Limits on short-range order in an alloy on the honeycomb lattice

The infinite honeycomb lattice consists of the integer points (x, y) with x − y not divisible by 3, with metric R² = x² + xy + y². A fraction θ of the sites hold solute atoms (n = 1), and the rest host atoms (n = 0). Each symmetry class of pairs has a mean P = ⟨nᵢnⱼ⟩ and a Warren–Cowley parameter α = (P − θ²)/(θ − θ²).

class | R² | example | pairs per site
1 | 1 | (1,0) to (0,1) | 3/2
3 | 4 | (−1,0) to (1,0) | 3/2
5 | 9 | (−2,0) to (1,0) | 3

Bound α₅ from both sides, over all arrangements with (θ, α₁, α₃) = (2/5, 0.35, −0.6), (1/4, 0.4, 0.8), (1/2, −0.2, 0.3), (1/2, −0.75, −1), (1/2, −1, −1), (1/2, −0.9, −0.8), (1/5, −0.1, 0.75), (1/3, 0.3, −0.35) or (1/3, −0.3, −0.5).

An inequality that holds in every state of a small cluster can be averaged over all the cluster's symmetry images. That makes it a linear constraint on the moments (θ, P₁, P₃, P₅) in any configuration, periodic or not. Below, a, b, c, … are the values on a cluster's sites, in order, and brackets give the classes of their pairs. Coexisting domains of periodic structures attain any weighted mean of their moments.

For (2/5, 0.35, −0.6), P = (4 + 6α)/25.
Trivially P₁ ≥ 0, so α₁ ≥ −2/3. Let I be solute atoms only where x − y ≡ 1, 4, 11, 14 mod 18 (12-site cell), with moments (1/3, 0, 0, 1/9). Let II be solute atoms only where x − y ≡ 1 mod 3 (2-site cell), with moments (1/2, 0, 0, 1/2). The mixture (3/5) I + (2/5) II attains it.
On the pair a (1,0), b (0,1) [in class 1], L₁ = ⟨a(1−b)⟩ = θ − P₁ ≥ 0.
P₁ = θ − L₁ ≤ 2/5, so α₁ ≤ 1. Let III be the pure host, with moments (0, 0, 0, 0). Let IV be the pure solute, with moments (1, 1, 1, 1). The mixture (3/5) III + (2/5) IV attains it.

Now fix α₁ = 0.35, so that P₁ = 61/250.
Trivially P₃ ≥ 0, so α₃ ≥ −2/3. Let V be solute atoms only where x − y ≡ 1, 2 mod 6 (4-site cell), with moments (1/2, 1/3, 0, 1/6). The mixture (83/500) III + (51/500) I + (183/250) V attains it.
On (−1,0), (1,0) [in class 3], L₂ = ⟨b(1−a)⟩ = θ − P₃ ≥ 0.
P₃ = θ − L₂ ≤ 2/5, so α₃ ≤ 1. Let VI be solute atoms only at (0,1), (2,1), with periods (2,2), (−2,4) (8-site 2×2 cell), with moments (1/4, 0, 1/4, 0). The mixture (33/250) III + (78/125) VI + (61/250) IV attains it.

Now fix α₃ = −0.6, so that P₁ = 61/250 and P₃ = 2/125.
On the equilateral triangle a (0,1), b (3,1), c (0,4) [all pairs in class 5], the integer N = a+b+c has ⟨N⟩ = 3θ and ⟨N²⟩ = 3θ + 6P₅, so (N−1)(N−2) ≥ 0 gives L₃ = 1 − 3θ + 3P₅ ≥ 0.
P₅ = (3θ + L₃ − 1)/3 ≥ 1/15, so α₅ ≥ −7/18. Let VII be solute atoms only at (0,−1), (5,0), (0,1), (2,1), (1,3), (1,5), with periods (3,3), (−3,6) (18-site 3×3 cell), with moments (1/3, 0, 2/9, 0). Let VIII be solute atoms only at (1,0), (5,0), (0,1), (5,1), (0,5), (1,5), with periods (3,3), (−3,6) (18-site 3×3 cell), with moments (1/3, 1/9, 0, 0). Let IX be solute atoms only where x − y ≡ 1, 2 mod 9 (6-site cell), with moments (1/3, 2/9, 0, 0). The mixture (9/125) VII + (3/50) VIII + (117/250) IX + (2/5) V attains it.
On (−1,0), (1,0), (2,0) [bc in class 1; ab in 3; ac in 5], (a+b−c)(a+b−c−1) ≥ 0 gives L₄ = θ − P₁ + P₃ − P₅ ≥ 0.
P₅ = θ − P₁ + P₃ − L₄ ≤ 43/250, so α₅ ≤ 1/20. The mixture (27/125) III + (21/250) II + (171/250) V + (2/125) IV attains it. These bounds on α₅ span 26% of a lone pair's range, −2/3 to 1.

For (1/4, 0.4, 0.8), P = (1 + 3α)/16, so P₁ = 11/80 and P₃ = 17/80.
On the sites of L₄, (a−b+c)(a−b+c−1) ≥ 0 gives L₅ = θ − P₁ − P₃ + P₅ ≥ 0.
P₅ = P₁ + P₃ + L₅ − θ ≥ 1/10, so α₅ ≥ 1/5. Let X be solute atoms only where x − y ≡ 1, 2, 4, 5 mod 12 (8-site cell), with moments (1/2, 5/12, 1/4, 1/6). The mixture (3/8) III + (2/5) VI + (3/20) X + (3/40) IV attains it.
On the sites of L₄, (b+c−a)(b+c−a−1) ≥ 0 gives L₆ = θ + P₁ − P₃ − P₅ ≥ 0.
P₅ = θ + P₁ − P₃ − L₆ ≤ 7/40, so α₅ ≤ 3/5. The mixture (39/80) III + (3/10) VI + (3/40) II + (11/80) IV attains it. These bounds on α₅ span 30% of a lone pair's range, −1/3 to 1. They rule out α₅ = 0.

For (1/2, −0.2, 0.3), P = (1 + α)/4, so P₁ = 1/5 and P₃ = 13/40.
P₅ = (3θ + L₃ − 1)/3 ≥ 1/6, so α₅ ≥ −1/3. Let XI be solute atoms only where x − y ≡ 1, 4, 8, 11 mod 12 (8-site cell), with moments (1/2, 1/12, 1/4, 1/6). Let XII be solute atoms only where x + y ≡ 0 mod 2 (4-site cell), with moments (1/2, 1/6, 1/2, 1/6). The mixture (17/40) XI + (3/10) XII + (11/40) X attains it.
P₅ = θ + P₁ − P₃ − L₆ ≤ 3/8, so α₅ ≤ 1/2. The mixture (11/30) VI + (7/20) II + (1/10) XII + (11/60) IV attains it. These bounds on α₅ span 42% of a lone pair's range, −1 to 1.

For (1/2, −0.75, −1), P = (1 + α)/4, so P₁ = 1/16 and P₃ = 0.
On the sites of L₄, (a+b+c−1)(a+b+c−2) ≥ 0 gives L₇ = 1 − 3θ + P₁ + P₃ + P₅ ≥ 0.
P₅ = 3θ + L₇ − 1 − P₁ − P₃ ≥ 7/16, so α₅ ≥ 3/4. The mixture (13/16) II + (3/16) V attains it.
P₅ = θ − P₁ + P₃ − L₄ ≤ 7/16, so α₅ ≤ 3/4. The mixture (13/16) II + (3/16) V attains it. That forces α₅ = 3/4.

For (1/2, −1, −1), P = (1 + α)/4, so P₁ = 0 and P₃ = 0.
P₅ = 3θ + L₇ − 1 − P₁ − P₃ ≥ 1/2, so α₅ ≥ 1. Pure II attains it.
P₅ = θ − P₁ + P₃ − L₄ ≤ 1/2, so α₅ ≤ 1. Pure II attains it. That forces α₅ = 1.

For (1/2, −0.9, −0.8), P = (1 + α)/4, so P₁ = 1/40 and P₃ = 1/20.
P₅ = 3θ + L₇ − 1 − P₁ − P₃ ≥ 17/40, so α₅ ≥ 7/10. The mixture (31/40) II + (1/5) XI + (1/40) V attains it.
P₅ = θ + P₁ − P₃ − L₆ ≤ 19/40, so α₅ ≤ 9/10. The mixture (1/30) VI + (9/10) II + (1/20) XII + (1/60) IV attains it. These bounds on α₅ span 10% of a lone pair's range, −1 to 1. They rule out α₅ = 0.

For (1/5, −0.1, 0.75), P = (1 + 4α)/25, so P₁ = 3/125 and P₃ = 4/25.
Trivially P₅ ≥ 0, so α₅ ≥ −1/4. The mixture (31/125) III + (76/125) VI + (9/250) VII + (27/250) IX attains it.
P₅ = θ + P₁ − P₃ − L₆ ≤ 8/125, so α₅ ≤ 3/20. The mixture (44/125) III + (68/125) VI + (2/25) II + (3/125) IV attains it. These bounds on α₅ span 32% of a lone pair's range, −1/4 to 1.

For (1/3, 0.3, −0.35), P = (1 + 2α)/9, so P₁ = 8/45 and P₃ = 1/30.
Trivially P₅ ≥ 0, so α₅ ≥ −1/2. The mixture (3/20) VII + (1/10) VIII + (3/4) IX attains it.
P₅ = θ − P₁ + P₃ − L₄ ≤ 17/90, so α₅ ≤ 7/20. The mixture (11/30) III + (1/6) II + (13/30) V + (1/30) IV attains it. These bounds on α₅ span 57% of a lone pair's range, −1/2 to 1.

For (1/3, −0.3, −0.5), P = (1 + 2α)/9, so P₁ = 2/45 and P₃ = 0.
On a cluster of 14 sites, optimized weights (not listed), checked on all 2¹⁴ states, give L₈ = 8 − 30θ + 18P₁ + 27P₃ + 26P₅ ≥ 0.
P₅ = (30θ + L₈ − 8 − 18P₁ − 27P₃)/26 ≥ 3/65, so α₅ ≥ −19/65. Let XIII be solute atoms only at (−2,−3), (4,−3), (0,−2), (5,−2), (−3,−1), (1,−1), (−1,0), (2,0), (0,1), (5,1), (−2,2), (3,2), (1,3), (4,3), (−1,4), (2,4), (−3,5), (3,5), with periods (9,0), (0,9) (54-site 3√3×3√3 cell), with moments (1/3, 0, 0, 5/54). The mixture (3/5) XIII + (2/5) VIII only reaches −1/4.
P₅ = θ − P₁ + P₃ − L₄ ≤ 13/45, so α₅ ≤ 4/5. The mixture (1/3) III + (8/15) II + (2/15) V attains it. These bounds on α₅ span 73% of a lone pair's range, −1/2 to 1.

The searches whose results were kept took 0.7 s.